Ising model on the triangular lattice, with J₁, J₄, J₅ and J₆

The infinite triangular lattice consists of the integer points (x, y), with metric R² = x² + xy + y². Each site has a spin σ = ±1, and H = Σ J σᵢσⱼ, counting each pair once, with couplings labelled by symmetry class.

class | R² | example | pairs per site
1 | 1 | (0,0) to (1,0) | 3
4 | 7 | (0,0) to (2,1) | 6
5 | 9 | (0,0) to (3,0) | 3
6 | 12 | (0,0) to (2,2) | 3

Bound the ground-state energy per site, E₀, for (J₁, J₄, J₅, J₆) = (−4, 1, 1, 1), (−10, 10, 2, −5), (3, −1, −1, −1), (1, 1, 1, −1), (−6, −1, 6, 6), (−4, 1, −1, 1), (−10, 6, −5, 9) and (2, 1, 2, 1).

With spatial averages C = ⟨σᵢσⱼ⟩, the energy per site is E = 3J₁C₁ + 6J₄C₄ + 3J₅C₅ + 3J₆C₆. An inequality that holds in every state of a small cluster can be averaged over all the cluster's symmetry images. That makes it a linear constraint on these moments in any configuration, periodic or not. Below, a, b, c, … are the values on a cluster's sites, in order, and brackets give the classes of their pairs. Each step adds a constraint that the last optimum violates, and minimizes E again. The steps were picked from a wider search, with the final certificate known.

For (−4, 1, 1, 1), E = −12C₁ + 6C₄ + 3C₅ + 3C₆. Term by term, E ≥ −24 at the moments (C₁, C₄, C₅, C₆) = (1, −1, −1, −1).
On the equilateral triangle a (3,0), b (0,1), c (1,3) [all pairs in class 4], ⟨(a+b+c)²⟩ = 3 + 6C₄ ≥ 1, as the sum is odd, so L₁ = 1 + 3C₄ ≥ 0. It was −2 at the last optimum; now linear programming gives E ≥ −20 at (1, −1/3, −1, −1).
On the equilateral triangle a (2,−2), b (−2,0), c (0,2) [all pairs in class 6], (a+b+c)² ≥ 1 gives L₂ = 1 + 3C₆ ≥ 0. It was −2; now E ≥ −18 at (1, −1/3, −1, −1/3).
On (0,0), (3,0), (0,3) [all pairs in class 5], (a+b+c)² ≥ 1 gives L₃ = 1 + 3C₅ ≥ 0. It was −2; now E ≥ −16 at (1, −1/3, −1/3, −1/3).
On the parallelogram a (1,1), b (0,1), c (0,0), d (−1,0) [ab, bc, cd in class 1; da in 4], one of a = b, b = c, c = d, d ≠ a must fail. Their failure rates obey 3(1 − C₁)/2 + (1 + C₄)/2 ≥ 1, or L₄ = 2 − 3C₁ + C₄ ≥ 0. It was −4/3; now E ≥ −32/3 at (5/9, −1/3, −1/3, −1/3).
The certificate is E + 32/3 = (2/3)L₁ + L₂ + L₃ + 4L₄, in which no term is negative. From above, a search of periodic cells suggests σ = −1 only where y ≡ 0, 1, 2 mod 6 (6-site cell). Per cell 4 of 18, 24 of 36, 12 of 18 and 12 of 18 pairs are antiparallel, which matches the optimum, so E₀ = −32/3.
Relative to the ordering energy (a uniformly random configuration’s energy minus this one’s), 32/3, the gap went 125%, 88%, 69%, 50%, 0, and dropping one constraint reopens it to 13% (L₁), 19% (L₂), 19% (L₃) or 50% (L₄). For general couplings the multipliers are (J₁ + 6J₄)/3 on L₁, J₆ on L₂, J₅ on L₃ and −J₁ on L₄. Varying J₆ alone, the proof holds for J₆ ≥ 0.

For (−10, 10, 2, −5), E = −30C₁ + 60C₄ + 6C₅ − 15C₆. With L₁ to L₄, E ≥ −161/3 at (5/9, −1/3, −1/3, 1).
On (0,0), (1,0), (2,2) [ab in 1; bc in 4; ac in 6], (b+c−a)² ≥ 1 gives L₅ = 1 − C₁ + C₄ − C₆ ≥ 0. It was −8/9; now E ≥ −121/3 at (5/9, −1/3, −1/3, 1/9).
On a (0,0), b (1,0), c (0,1), d (1,1), e (2,2) [ab, ac, bc, bd, cd in 1; ad, de in a further class 2, with R² = 3; be, ce in 4; ae in 6], ⟨(b+c+e−a−d)²⟩ = 5 − 6C₁ + 4C₄ − 2C₆ ≥ 1, so L₆ = 2 − 3C₁ + 2C₄ − C₆ ≥ 0. It was −4/9; now E ≥ −37 at (1/3, −1/3, −1/3, 1/3).
The certificate is E + 37 = (25/2)L₁ + 2L₃ + (15/2)L₅ + (15/2)L₆. Take σ = −1 only where x − y ≡ 0, 1, 2, 3 mod 8 (8-site cell). Per cell 8 of 24, 32 of 48, 16 of 24 and 8 of 24 pairs are antiparallel, which matches the optimum, so E₀ = −37.
Relative to the ordering energy, 37, the gap went 45%, 9.0%, 0, and dropping one constraint reopens it to 68% (L₁), 11% (L₃), 9.0% (L₅) or 9.0% (L₆). As C₆ = 1/3 + (1/6)L₁ − (3/2)L₅ + (1/2)L₆, any configuration within ε of E₀ has 1/3 − (1/5)ε ≤ C₆ ≤ 1/3 + (1/15)ε.

For (3, −1, −1, −1), E = 9C₁ − 6C₄ − 3C₅ − 3C₆. With L₁ to L₆, E ≥ −21 at (−1, 1, 1, 1).
On (0,0), (3,0), (0,1) [ac in 1; bc in 4; ab in 5], (a−b+c)² ≥ 1 gives L₇ = 1 + C₁ − C₄ − C₅ ≥ 0. It was −2; now E ≥ −13 at (−1, 1/3, −1/3, 1).
On the sites of L₅, (a+b−c)² ≥ 1 gives L₈ = 1 + C₁ − C₄ − C₆ ≥ 0. It was −4/3; now E ≥ −9 at (−1, 1/3, −1/3, −1/3).
On (0,0), (1,0), (0,1) [all pairs in class 1], (a+b+c)² ≥ 1 gives L₉ = 1 + 3C₁ ≥ 0. It was −2; now E ≥ −7 at (−1/3, 1, −1/3, −1/3).
The certificate is E + 7 = 3L₇ + 3L₈ + L₉. Take σ = +1 only where x − y ≡ 0 mod 3 (3-site √3×√3 cell). Per cell 6 of 9, 12 of 18, 0 of 9 and 0 of 9 pairs are antiparallel, and the moments are (−1/3, −1/3, 1, 1), so E₀ = −7.
Relative to the ordering energy, 7, the gap went 200%, 86%, 29%, 0, and dropping one constraint reopens it to 57% (L₇), 57% (L₈) or 29% (L₉). The simpler choice of σ = +1 everywhere has moments (1, 1, 1, 1), so the certificate's nonzero term is L₉ = 4, and it lies 4 above the lower bound.

For (1, 1, 1, −1), E = 3C₁ + 6C₄ + 3C₅ − 3C₆. With L₁ to L₉, E ≥ −7 at (−1/3, −1/3, −1/3, 1).
The certificate is E + 7 = 2L₁ + L₃ + L₉ + 3(1 − C₆). Take σ = −1 only where y ≡ 0 mod 2 (2-site cell). Per cell 4 of 6, 8 of 12, 4 of 6 and 0 of 6 pairs are antiparallel, which matches the optimum, so E₀ = −7.
Relative to the ordering energy, 7, dropping one constraint reopens the gap to 29% (L₁) or 29% (L₃). Dropping just L₉ costs nothing. For general couplings the multipliers are 2J₄ on L₁, J₅ on L₃, J₁ on L₉ and −3J₆ on (1 − C₆). Varying J₆ alone, the proof holds for J₆ ≤ 0.

For (−6, −1, 6, 6), E = −18C₁ − 6C₄ + 18C₅ + 18C₆. With L₁ to L₉, E ≥ −36 at (1, 1, −1/3, −1/3).
On the sites of L₅, (a−b+c)² ≥ 1 gives L₁₀ = 1 − C₁ − C₄ + C₆ ≥ 0. It was −4/3; now E ≥ −24 at (2/3, 0, −1/3, −1/3).
On the straight row a (2,0), b (1,0), c (0,0), d (−1,0) [ab, bc, cd in 1; da in 5], one of a = b, b = c, c = d, d ≠ a must fail. Their failure rates obey 3(1 − C₁)/2 + (1 + C₅)/2 ≥ 1, or L₁₁ = 2 − 3C₁ + C₅ ≥ 0. It was −1/3; now E ≥ −68/3 at (5/9, 1/9, −1/3, −1/3).
On (0,0), (1,0), (2,0) [ab, bc in 1; ac in a further class 3, with R² = 4], (a−b+c)² ≥ 1 gives 1 − 2C₁ + C₃ ≥ 0. On a (0,0), b (3,0), c (0,1), d (2,1), e (0,3) [ac, bd in 1; cd, ce, de in 3; ad, bc in 4; ab, ae, be in 5], ⟨(a+b−c−d+e)²⟩ = 5 − 4C₁ − 4C₄ + 6C₅ − 2C₃ ≥ 1, so 2 − 2C₁ − 2C₄ + 3C₅ − C₃ ≥ 0. Adding these two cancels C₃ and leaves L₁₂ = 3 − 4C₁ − 2C₄ + 3C₅ ≥ 0. It was −4/9; now E ≥ −64/3 at (5/9, −1/9, −1/3, −1/3).
The certificate is E + 64/3 = 6L₂ + (7/3)L₃ + 2L₁₁ + 3L₁₂. Take σ = −1 only where x − y ≡ 0, 1, 2, 3, 4, 5 mod 12 (12-site cell). Per cell 8 of 36, 40 of 72, 24 of 36 and 24 of 36 pairs are antiparallel, which matches the optimum, so E₀ = −64/3.
Relative to the ordering energy, 64/3, the gap went 69%, 13%, 6.3%, 0, and dropping one constraint reopens it to 31% (L₂), 17% (L₃), 1.3% (L₁₁) or 6.3% (L₁₂). The simpler choice of σ = −1 only where y ≡ 0, 1, 2 mod 6 (6-site cell) has moments (5/9, −1/3, −1/3, −1/3), so the certificate's nonzero term is L₁₂ = 4/9, and it lies 3·(4/9) = 4/3 above the lower bound.

For (−4, 1, −1, 1), E = −12C₁ + 6C₄ − 3C₅ + 3C₆. With L₁ to L₁₂, E ≥ −38/3 at (5/9, −1/3, 1, −1/3).
On the sites of L₇, (b+c−a)² ≥ 1 gives L₁₃ = 1 − C₁ + C₄ − C₅ ≥ 0. It was −8/9; now E ≥ −10 at (2/3, 0, 1/3, −1/3).
On a (1,0), b (2,0), c (3,0), d (0,1), e (3,1), f (0,3), g (1,3), add these lines, whose means follow the arrows:
  −(ad + ce) − 2fg − 4(ab + bc) → −12C₁
  2(af + cg) + ae + cd + dg + ef → 8C₄
  −2(ag + cf) → −4C₅
  2ac − (df + eg) → 0, in class 3
Over 2⁷ states the least sum is −8, so L₁₄ = 2 − 3C₁ + 2C₄ − C₅ ≥ 0. It was −1/3; now E ≥ −9 at (2/3, 0, 0, −1/3).
The certificate is E + 9 = (3/4)L₂ + (3/4)L₄ + (3/4)L₁₀ + 3L₁₄. Take σ = −1 only where y ≡ 0, 1, 2, 3 mod 8 (8-site cell). Per cell 4 of 24, 24 of 48, 12 of 24 and 16 of 24 pairs are antiparallel, which matches the optimum, so E₀ = −9.
Relative to the ordering energy, 9, the gap went 41%, 11%, 0, and dropping one constraint reopens it to 11% (L₂), 11% (L₁₀) or 11% (L₁₄). Dropping just L₄ costs nothing. As C₅ = (1/4)L₂ + (5/4)L₄ − (3/4)L₁₀ − L₁₄, any configuration within ε of E₀ has −ε ≤ C₅ ≤ (5/3)ε.

For (−10, 6, −5, 9), E = −30C₁ + 36C₄ − 15C₅ + 27C₆. With L₁ to L₁₄, E ≥ −36 at (1/3, −1/3, 1/3, −1/3).
The certificate is E + 36 = (9/2)L₁ + 9L₂ + (15/2)L₁₃ + (15/2)L₁₄. Take σ = −1 only where y ≡ 0, 1 mod 4 (4-site cell). Per cell 4 of 12, 16 of 24, 4 of 12 and 8 of 12 pairs are antiparallel, which matches the optimum, so E₀ = −36.
Relative to the ordering energy, 36, dropping one constraint reopens the gap to 25% (L₁), 50% (L₂), 9.3% (L₁₃) or 9.3% (L₁₄). For general couplings the multipliers are (J₁ + 4J₄ + J₅)/2 on L₁, J₆ on L₂, (3J₁ − 9J₅)/2 on L₁₃ and (3J₅ − 3J₁)/2 on L₁₄. Varying J₄ alone, the proof holds for J₄ ≥ 15/4.

For (2, 1, 2, 1), E = 6C₁ + 6C₄ + 6C₅ + 3C₆. With L₁ to L₁₄, E ≥ −7 at (−1/3, −1/3, −1/3, −1/3).
On a (0,−1), b (−1,0), c (2,0), d (1,1), e (0,2) [ab, cd, de in 1; ce in 3; ac, ad, bd, be in 4; ae, bc in 5], ⟨(a+b+c+d+e)²⟩ = 5 + 6C₁ + 8C₄ + 4C₅ + 2C₃ ≥ 1, so 2 + 3C₁ + 4C₄ + 2C₅ + C₃ ≥ 0. On a (0,0), b (2,0), c (1,1), d (0,2), e (2,2) [bc, cd in 1; ac, ce in 2; ab, ad, bd, be, de in 3; ae in 6], ⟨(b+c+d−a−e)²⟩ = 5 + 4C₁ + 2C₆ − 4C₂ − 6C₃ ≥ 1, so 2 + 2C₁ + C₆ − 2C₂ − 3C₃ ≥ 0. On a (3,−2), b (−1,0), c (0,0), d (1,1), e (1,2) [bc, de in 1; cd in 2; ac, ad, bd, ce in 4; ab, ae, be in 6], ⟨(a+b+c+d+e)²⟩ = 5 + 4C₁ + 8C₄ + 6C₆ + 2C₂ ≥ 1, so 2 + 2C₁ + 4C₄ + 3C₆ + C₂ ≥ 0. Adding these three with weights 3, 1 and 2 cancels C₂ and C₃ and leaves L₁₅ = 12 + 15C₁ + 20C₄ + 6C₅ + 7C₆ ≥ 0. It was −4; now E ≥ −29/5 at (−1/3, −2/15, −1/3, −1/3).
The certificate is E + 29/5 = (3/10)L₂ + (7/5)L₃ + (1/2)L₉ + (3/10)L₁₅. Take σ = −1 only where 3x − y ≡ 0, 1, 2, 3, 7, 8, 9, 14, 15, 16 mod 20 (20-site cell). Per cell 40 of 60, 68 of 120, 40 of 60 and 40 of 60 pairs are antiparallel, which matches the optimum, so E₀ = −29/5.
Relative to the ordering energy, 29/5, the gap went 21%, 0, and dropping one constraint reopens it to 10% (L₂), 48% (L₃), 17% (L₉) or 21% (L₁₅). As C₄ = −2/15 − (7/60)L₂ − (1/10)L₃ − (1/4)L₉ + (1/20)L₁₅, any configuration within ε of E₀ has −2/15 − (1/2)ε ≤ C₄ ≤ −2/15 + (1/6)ε.

The searches whose results were kept took 1 s.